Completing the square for a Mie (8, 4) potential in two dimensions

A particle in two dimensions has H = −∇² + V with V = 400/r⁸ − 800/r⁴ (ħ²/2m = 1). E₀ is its lowest energy with angular momentum ℓ = 2. Bound E₀ from below by factorizing H, and from above by a trial state.

Bounds are rounded outwards (lower ones down, upper ones up). Gaps, and the percentages by which bounds miss, come from the rounded numbers as printed.

Writing ψ = r²e^(2iθ)f(r) makes f a radial function in 6 dimensions, with ∇²f = f″ + 5f′/r and weight r⁵.

For real W(r), integrating ‖f′ + Wf‖² by parts gives H = A†A + U, with A = d/dr + W and U = V + div W − W², where div W = W′ + 5W/r (it is enough to treat f that vanish near r = 0). As A†A ≥ 0, E₀ ≥ inf U, and a number lies under U if the difference can be written with no negative term.

With W = a, U = −a² + 5a/r − 800/r⁴ + 400/r⁸, and inf U is largest near a = 2.50. For W = 3,
  div W = 15/r and W² = 9
  U = −9 + 15/r − 800/r⁴ + 400/r⁸
  r⁸(U + 397) = 388r⁸ + 15r⁷ − 800r⁴ + 400 = (r − 1)²(388r⁶ + 791r⁵ + 1194r⁴ + 1597r³ + 1200r² + 800r + 400) + 3r³ ≥ 0
so E₀ ≥ −397.

With W = b + a/r⁴, U = −b² + 5b/r − (2ab + 800)/r⁴ + a/r⁵ + (400 − a²)/r⁸, and inf U is largest near a = −18.0 and b = 18.1. For W = 18 − 18/r⁴,
  div W = 90/r − 18/r⁵ and W² = 324 − 648/r⁴ + 324/r⁸
  U = −324 + 90/r − 152/r⁴ − 18/r⁵ + 76/r⁸
  r⁸(U + 328) = 4r⁸ + 90r⁷ − 152r⁴ − 18r³ + 76 = (r − 1)²(4r⁶ + 98r⁵ + 192r⁴ + 286r³ + 228r² + 152r + 76) ≥ 0
so E₀ ≥ −328.

Upper bound. The mean energy of any trial state is at least E₀. Take f = φ = r³⁸ e^(−37r²/2), so that f′/φ = 38/r − 37r. Averaging over the normalized φ², ⟨rⁿ⁺²⟩/⟨rⁿ⟩ = (n + 82)/74, so ⟨1/r⁸⟩ = 50653/59280, ⟨1/r⁴⟩ = 1369/1560, ⟨1/r²⟩ = 37/40 and ⟨r²⟩ = 41/37. Then
  kinetic = ⟨1369r² − 2812 + 1444/r²⟩ = 1517 − 2812 + 13357/10 = 407/10
  potential = ⟨−800/r⁴ + 400/r⁸⟩ = −27380/39 + 253265/741 = −6845/19
and E₀ ≤ 407/10 − 6845/19 = −60717/190 < −319.5.

So −328.0 ≤ E₀ ≤ −319.5, a gap of 11% of the height above the bottom of the well (78.6). Numerically (uncertified) E₀ ≈ −321.45. On the same scale the lower bounds −397.0 and −328.0 miss it by 96% and 8.3%, and the upper by 2.5%. In the numerical state, and for the last W, ⟨A†A⟩ makes up 4% of E₀ + 328 and ⟨U + 328⟩ the other 96%.